A three-state model of the C3–C4 π bond order in o-xylylene, bounded by hand

o-Xylylene, C₈H₈, is the planar ring C(CH₂)–C(CH₂)–CH–CH–CH–CH, numbered 1 to 6 in that order, with C7 on C1 and C8 on C2. The ring atoms lie on a circle in the yz plane, with z pointing from its centre to the middle of C1–C2 and numbers increasing from +z towards +y, and outside bonds are radial (120° angles within substituents). Its bonds, and their symmetric copies, are C1–C2 = 1.52, C2–C3 = 1.46, C3–C4 = 1.36, C4–C5 = 1.45, C1–C7 = 1.36 and C–H = 1.09 Å. Take the Coulomb Hamiltonian Ĥ of 8 π electrons (48 more are frozen) in 8 orbitals: π₁² π₂² π₃² π₄² of Hartree–Fock (RHF) in cc-pVDZ, and the 4 virtual π combinations closest to the STO-3G space. A is the C3–C4 π bond order, ½(u†v + v†u) summed over spin, for their atomic p_x orbitals u and v, averaged over its C₂v images. Atomic orbitals are the valence STO-3G functions, projected on the active orbitals and Löwdin-orthogonalized.

Keep only the RHF determinant Φ and the normalized parts π₄² → π₅² of ĤΦ and π₃ → π₆ of AΦ. In that order, rounding defines a finite model. With rows separated by semicolons, the energy above Φ's, in 0.01 Eh, is
H = [0, 5, 0; 5, 41, 0; 0, 0, 50],
and A = 0.8912 + 0.01B, with
B = [0, 0, 11; 0, −47, 0; 11, 0, −20].
Enclose ⟨B⟩ in the lowest eigenvector ψ of H, whose eigenvalue is E₀. Bounds are rounded outwards.

The bounds on s² and 2sΔ, and the second proof's energy U, are rounded up before they are used. Widths and the percentage come from the printed numbers.

Without its first row and column, H has Gershgorin discs that start at 41 and 50. By interlacing, its second eigenvalue is at least β = 41. The discs of B give −47 ≤ B ≤ 11. A trial vector with mean energy U and variance σ² is within an angle of ψ whose sine s obeys s² ≤ σ²/(σ² + (β − U)²). If B has mean b and variance Δ² in it, splitting ψ along and across it gives b − 2sΔ − s²(b + 47) ≤ ⟨B⟩ ≤ b + 2sΔ + s²(11 − b).

Φ itself has U = b = 0, σ² = 5² = 25 and Δ² = 11² = 121. So s² ≤ 25/(25 + 41²) ≈ 0.0147, 2sΔ ≤ 2.67, and ⟨B⟩ lies in [−3.4, 2.9].

First-order perturbation theory gives (1, −5/41, 0/50), and 20 times that rounds to v = (20, −2, 0). Then v·v = 404, Hv = (−10, 18, 0) and Bv = (0, 94, 220), so U = −236/404 ≈ −0.584158, σ² = 424/404 − U² ≈ 0.70826, b = −188/404 ≈ −0.465 and Δ² = 57236/404 − b² ≈ 141.5. So s² ≤ 0.70826/(0.70826 + 41.584²) ≈ 0.000410, 2sΔ ≤ 0.482, and ⟨B⟩ lies in [−0.97, 0.03].

Correcting each entry but the first by its residual over H_ii − U gives (20, −2 − 16.8/41.6, 0/50.6), and 5 times that rounds to v = (100, −12, 0). Then v·v = 10144, Hv = (−60, 8, 0) and Bv = (0, 564, 1100), so U = −6096/10144 ≈ −0.6009463722, σ² = 3664/10144 − U² ≈ 6.2196×10⁻⁵, b = −6768/10144 ≈ −0.667 and Δ² = 1528096/10144 − b² ≈ 150.2. So s² ≤ 6.2196×10⁻⁵/(6.2196×10⁻⁵ + 41.601²) ≈ 3.60×10⁻⁸, 2sΔ ≤ 0.00466, and ⟨B⟩ lies in [−0.6719, −0.6625].

A second proof needs no gap. If H + λB − L is positive, its mean in ψ gives λ⟨B⟩ ≥ L − E₀ ≥ L − U, with U = −0.60094 from the last v. Each L is just under the lowest eigenvalue of H + λB, found numerically, at the best of 12 round λ of each sign. For λ = 0.002 and L = −0.60231 that matrix is [0.60231, 5, 0.022; 5, 41.50831, 0; 0.022, 0, 50.56231]. Eliminating from the last row up, exactly but shown rounded, leaves [0.6023, 5; 5, 41.50831], and finally 0.6023 − 5²/41.50831 ≈ 1×10⁻⁵. All pivots are positive, so ⟨B⟩ ≥ (−0.60231 + 0.60094)/0.002 = −0.685.

For λ = −0.002 and L = −0.59963 that matrix is [0.59963, 5, −0.022; 5, 41.69363, 0; −0.022, 0, 50.63963]. Eliminating from the last row up, exactly but shown rounded, leaves [0.59962, 5; 5, 41.69363], and finally 0.59962 − 5²/41.69363 ≈ 8×10⁻⁶. All pivots are positive, so ⟨B⟩ ≤ (−0.59963 + 0.60094)/(−0.002) = −0.655.

The first proof's best interval is 3.2 times narrower than the second's. Together they put ⟨B⟩ in [−0.6719, −0.6625], and this model's ⟨A⟩ in [0.884481, 0.884575]. Diagonalization (uncertified) gives E₀ = −0.60095, a second eigenvalue of 41.6 against β = 41, and ⟨B⟩ = −0.669, of whose size the width is 1.4%. With all ¹A₁ states of these orbitals, ⟨A⟩ would be 0.831; the bounds cover neither the truncation nor the rounding.